Bound states of a network with three attractive vertices and four leads

The wires are AB, AC, AD, CF, DE, DG, FH, FI, GH, HJ, JK, JM, KL, KN of length 1. Half-infinite leads start at A, D, F and K. A continuous ψ has the energy ∫ψ′² + Σαψ(vertex)², with α = −1 at D and G; α = −1/2 at K; α = 0 at A, E, F, I, L, M and N; α = 1 at C, H and J; α = 2 at B. Count the levels λ = −κ² below the continuum, and bound them.

Bounds on λ and κ are rounded outwards (lower ones down, upper ones up), and for the supersolution κ coth κℓ is rounded down and κ/sinh κℓ up. Percentages and factors come from the printed bounds, and are rounded up.

For given vertex values, named after the vertices, the least energy is approached with ψ linear on the wires and nearly constant on the leads:

3A² + 3B² + 3C² + 2D² + E² + 3F² + G² + 4H² + I² + 4J² + 5K²/2 + L² + M² + N² − 2AB − 2AC − 2AD − 2CF − 2DE − 2DG − 2FH − 2FI − 2GH − 2HJ − 2JK − 2JM − 2KL − 2KN
= 3(B − A/3)² + (E − D)² + (I − F)² + (L − K)² + (M − J)² + (N − K)² + (1/2)(K − 2J)² + (J − H)² + (8/3)(A − 3C/8 − 3D/8)² + (21/8)(C − D/7 − 8F/21)² + (4/7)(D − F/4 − 7G/4)² + (19/12)(F − 3G/19 − 12H/19)² − (15/19)(G + 22H/15)² + (61/15)H².

With one negative square, there is exactly one negative level.

Cutting every wire at its midpoint lowers all levels, and forcing ψ = 0 at a vertex's neighbours raises the lowest. Either way, each attractive vertex is left at the centre of a star, whose κ solves one equation.

vertex | cut star | pinned star
D | κ[1 + 3 tanh(κ/2)] = 1, κ ≤ 0.553 | unbound: Σ1/ℓ = 3 ≥ 1
G | κ[2 tanh(κ/2)] = 1, κ ≤ 1.044 | unbound: Σ1/ℓ = 2 ≥ 1
K | κ[1 + 3 tanh(κ/2)] = 1/2, κ ≤ 0.335 | unbound: Σ1/ℓ = 3 ≥ 1/2

So λ₁ ≥ −1.09. No pinned star binds, though the network does.

For given vertex values, the least energy plus κ²∫ψ² is a quadratic form. Its matrix Q has the diagonal α + κ×(leads) + Σκ coth κℓ and the off-diagonals −κ/sinh κℓ. At κ = 0.37, (κ coth κℓ, κ/sinh κℓ) is (1.045, 0.978) for ℓ = 1. Rounded down and applied to (31, 10, 16, 84, 79, 19, 105, 33, 18, 15, 14, 14, 15, 14), Q gives

A: 3.505×31 − 0.978×(10 + 16 + 84) = 1.075
B: 3.045×10 − 0.978×31 = 0.132
C: 3.090×16 − 0.978×(31 + 19) = 0.54
D: 2.505×84 − 0.978×(31 + 79 + 105) = 0.15
E: 1.045×79 − 0.978×84 = 0.403
F: 3.505×19 − 0.978×(16 + 33 + 18) = 1.069
G: 1.090×105 − 0.978×(84 + 33) = 0.024
H: 4.135×33 − 0.978×(19 + 105 + 15) = 0.513
I: 1.045×18 − 0.978×19 = 0.228
J: 4.135×15 − 0.978×(33 + 14 + 15) = 1.389
K: 3.005×14 − 0.978×(15 + 14 + 14) = 0.016
L: 1.045×14 − 0.978×14 = 0.938
M: 1.045×15 − 0.978×15 = 1.005
N: 1.045×14 − 0.978×14 = 0.938

Such a positive vector with no negative row (a supersolution) makes Q positive semidefinite, so λ₁ ≥ −0.1369. In general Q has one negative pivot for each level below −κ². Take the pivots from A to N.

At κ = 0.363 they are 3.49, 2.77, 2.79, 2.16, 0.600, 3.14, 0.315, 0.620, 0.494, 1.83, 2.47, 0.656, 0.345, 0.113, and at 0.362 the negative one is N's −0.14, so −0.13177 ≤ λ₁ ≤ −0.13104.

Against that upper bound, κ² of the deepest cut star overstates the binding energy by at most a factor of 8.4, and the supersolution, with κ set just above the numerical ground state's, overstates it by at most 4.5%.

With R the inverse of the zero-energy form's matrix, changing one α by −1/Rᵥᵥ makes that form singular, and a level passes through zero.

vertex | α | Rᵥᵥ | the count becomes
A | 0 | 15/61 | 2 for α < −61/15 ≈ −4.07
B | 2 | 22/61 | 2 for α < −17/22 ≈ −0.773
C | 1 | 25/61 | 2 for α < −36/25 ≈ −1.44
D | −1 | −47/61 | 0 for α ≥ 14/47 ≈ 0.298
E | 0 | 14/61 | 2 for α < −61/14 ≈ −4.36
F | 0 | 39/61 | 2 for α < −61/39 ≈ −1.56
G | −1 | −45/61 | 0 for α ≥ 16/45 ≈ 0.356
H | 1 | 15/61 | 2 for α < −46/15 ≈ −3.07
I | 0 | 100/61 | 2 for α < −61/100 ≈ −0.610
J | 1 | 76/61 | 2 for α < 15/76 ≈ 0.197
K | −1/2 | 426/61 | 2 for α < −137/213 ≈ −0.643
L | 0 | 487/61 | 2 for α < −61/487 ≈ −0.125
M | 0 | 137/61 | 2 for α < −61/137 ≈ −0.445
N | 0 | 487/61 | 2 for α < −61/487 ≈ −0.125